Eight neutrons in the 0j15/2 shell with a delta force: bounds on the lowest I = 2 level

Eight neutrons occupy one j = 15/2 orbit, a finite basis of 16 states. In MeV,
H = −2 n₀ − 0.49 n₂ − 0.27 n₄ − 0.18 n₆ − 0.13 n₈ − 0.09 n₁₀ − 0.06 n₁₂ − 0.04 n₁₄,
where n_J counts the pairs of angular momentum J = 0, 2, …, 14. The pair energies are those of an attractive contact force, scaled and rounded. Bound E, the lowest of the 16 levels with total spin I = 2.

Bounds are rounded outwards (lower ones down, upper ones up), and the certificate's collected terms down. Gaps and percentages come from the printed numbers.

⟨H⟩ depends only on the mean n_J ≥ 0, so minimizing it under any conditions that every state obeys bounds E from below. There are 8·7/2 = 28 pairs, so E ≥ 28·(−2) = −56. Written as a sum over pairs, I² fixes X = 6 n₂ + 20 n₄ + 42 n₆ + 72 n₈ + 110 n₁₀ + 156 n₁₂ + 210 n₁₄ at I(I + 1) + 8·6·j(j + 1) = 6 + 3060 = 3066. These sum rules give −27.384, at n₀ = 67/5 and n₁₄ = 73/5.

The square of the rank-k multipole operator (k = 2, …, 15) can't be negative. Recoupled into pairs, it is G_k = 8 + 2 Σ R_k(J) n_J ≥ 0, with R_k(J) = −16{15/2 15/2 J; 15/2 15/2 k} (a 6j symbol). With v particles unpaired (the seniority), the quasi-spin Casimir gives n₀ = (8 − v)(10 − v)/32. The levels divide into 1 with v = 2, 3 with v = 4, 7 with v = 6 and 5 with v = 8, so n₀ ≤ 3/2.

Of these 15 inequalities the minimum violates eight. Each step imposes the violated one that raises the bound most. Only the closest runners-up are named, and bounds come from the unrounded minima.
1. Imposing n₀ ≤ 3/2 gives E ≥ −9.573, at n₀ = 3/2, n₂ = 49/4 and n₁₄ = 57/4. In its place, G₁₅ (which was −19) would give −10.017, G₇ (which was −24) would give −13.165 and G₃ (which was −27) would give −13.985.
2. G₁₅ ≈ 8 − 2 n₀ − 1.3725 n₂ − 0.5635 n₄ − 0.1342 n₆ − 0.0175 n₈ − 0.0011 n₁₀ − 3×10⁻⁵ n₁₂ − 2×10⁻⁷ n₁₄ is −11.8 there. Imposing G₁₅ ≥ 0 gives E ≥ −6.838, at n₀ = 3/2, n₂ ≈ 2.48, n₆ ≈ 11.86 and n₁₄ ≈ 12.16. In its place, G₃ (which was −21) would give −7.417, G₅ (which was −17) would give −8.534 and G₁₀ (which was −0.96) would give −9.458.
3. G₁₃ ≈ 8 − 2 n₀ + 0.4471 n₂ + 0.474 n₄ − 0.7567 n₆ − 0.5047 n₈ − 0.0927 n₁₀ − 0.0054 n₁₂ − 0.0001 n₁₄ is −2.9 there. Imposing G₁₃ ≥ 0 gives E ≥ −6.793, at n₀ = 3/2, n₂ ≈ 3.47, n₆ ≈ 0.0386, n₈ ≈ 12.93 and n₁₄ ≈ 10.06. In its place, G₄ (which was −8.1) would give −6.799.
4. G₅ = 8 − (25194 n₀ + 9386 n₂ − 8758 n₄ − 7462 n₆ + 6738 n₈ + 4914 n₁₀ − 9438 n₁₂ + 11154 n₁₄)/12597 is −13.4 there. Imposing G₅ ≥ 0 gives E ≥ −6.762, at n₀ = 3/2, n₂ ≈ 1.50, n₄ ≈ 3.09, n₆ ≈ 8.84, n₈ ≈ 0.877 and n₁₄ ≈ 12.19. In its place, G₁₂ (which was −1.6) would give −6.789.
5. G₇ ≈ 8 − 2 n₀ + 0.0706 n₂ + 0.7365 n₄ − 0.6279 n₆ + 0.0953 n₈ + 0.3192 n₁₀ − 0.4519 n₁₂ − 0.3395 n₁₄ is −2.2 there. Imposing G₇ ≥ 0 gives E ≥ −6.725, at n₀ = 3/2, n₂ ≈ 1.05, n₄ ≈ 4.58, n₆ ≈ 7.12, n₈ ≈ 1.59 and n₁₄ ≈ 12.17. In its place, G₄ (which was −7.5) would give −6.743.
6. G₄ = 8 + (529074 n₀ + 297882 n₂ − 57214 n₄ − 233478 n₆ − 82278 n₈ + 179010 n₁₀ + 85722 n₁₂ − 248430 n₁₄)/264537 is −7.0 there. Imposing G₄ ≥ 0 gives E ≥ −6.706, at n₀ = 3/2, n₂ ≈ 2.080, n₄ ≈ 2.608, n₆ ≈ 4.431, n₈ ≈ 4.643, n₁₂ ≈ 3.594 and n₁₄ ≈ 9.145. In its place, G₃ (which was −0.14) would give −6.712.
7. G₃ = 8 − (881790 n₀ + 642694 n₂ + 194470 n₄ − 236642 n₆ − 400722 n₈ − 164970 n₁₀ + 294294 n₁₂ + 248430 n₁₄)/440895 is −0.14 there. Imposing G₃ ≥ 0 gives E ≥ −6.693, at n₀ = 3/2, n₂ ≈ 2.050, n₄ ≈ 2.583, n₆ ≈ 4.417, n₈ ≈ 4.731, n₁₂ ≈ 3.614 and n₁₄ ≈ 9.105.
Now all 15 hold, and G₁₅ and G₁₃ are no longer tight. For a certificate, subtract the conditions with rounded multipliers, collect terms, and give all 28 pairs the lowest coefficient:
H ≥ H − 1.321 (3/2 − n₀) − 0.05678 G₅ − 0.02744 G₇ − 0.002591 G₄ − 0.09511 G₃ − 0.001909 (X − 3066)
≥ 2.41612 − 0.32553 n₀ − 0.32536 n₂ − 0.32536 n₄ − 0.32535 n₆ − 0.32533 n₈ − 0.32395 n₁₀ − 0.32530 n₁₂ − 0.32528 n₁₄
≥ 2.41612 − 28·0.32553 ≥ −6.699. The unrounded certificate, which isn't printed, proves the stronger −6.693.
Leaving out one group at a time, the linear program falls to −9.458 without the odd-rank G_k, to −8.005 without seniority and to −6.712 without the even-rank G_k.

Trial states in this sector bound E from above. One of greatest G₂, with n_J ≈ 1.25, 1.53, 3.23, 3.54, 3.31, 3.46, 4.23, 7.45, gives E ≤ −6.047. The best I = 2 vector in 515 determinants (30 ms), with n_J ≈ 1.50, 1.84, 2.41, 3.09, 3.54, 3.96, 4.82, 6.83, gives E ≤ −6.490. (The state of seniority 2 does as well, to three decimals.) The best vector's excess of 0.209 MeV over −6.699 comes from the certificate's terms (multiplier times value in the unrounded state), led by 0.05678·1.25 for G₅ (34%), 0.02744·2.07 for G₇ (27%), 0.09511·0.542 for G₃ (25%), 0.002591·6.55 for G₄ (8%) and 0.00158·3.96 for n₁₀ (3%).

For O of the form a†a†a† (T1) or a†a†a (T2), the three-body terms of O†O + OO† ≥ 0 cancel, which leaves 40 matrix conditions on the n_J, of size ≤ 8. Step 7 violates 25, above all T2 at rank 7/2. That one implies −24 n₀ + 37 n₂ + 53 n₄ − 14 n₆ − 5 n₈ + 105 n₁₀ − 5 n₁₂ − 42 n₁₄ ≥ 0, where step 7 has −309, and this cut alone gives −6.689. With all 40, a minimum (uncertified) has n_J ≈ 1.50, 2.08, 2.06, 3.23, 3.64, 3.80, 4.81, 6.89.
conditions | E ≥ | gap | time
sum rules | −27.384 | 757% | <1 ms
linear program | −6.693 | 7.4% | 2 ms
+ T1 | −6.670 | 6.5% | 40 ms
+ T2 | −6.535 | 1.6% | 90 ms
Gaps to the upper bound are shares of the 2.761 MeV of binding below −3.729, the mean energy of all states. So −6.535 ≤ E ≤ −6.490 MeV, with the lower bound from the T2 row, whose own certificate isn't printed.

Nearby spins have these numbers of levels, two lower bounds and upper bound.
I | levels | linear program | + T1, T2 | E ≤
0 | 7 | −8.03 | −8.00 | −7.99
1 | 4 | −5.05 | −4.73 | −4.08
2 | 16 | −6.70 | −6.54 | −6.49
3 | 13 | −5.70 | −5.44 | −5.09
4 | 25 | −6.67 | −6.52 | −6.25
5 | 21 | −5.66 | −5.41 | −5.10
6 | 31 | −6.63 | −6.48 | −6.17
7 | 26 | −5.61 | −5.37 | −5.04
The ground state lies at or below −7.99. Run on all 32 possible spins, listed or not, the linear program proves that it has I = 0, the least bound among the rest being −6.70 at I = 2.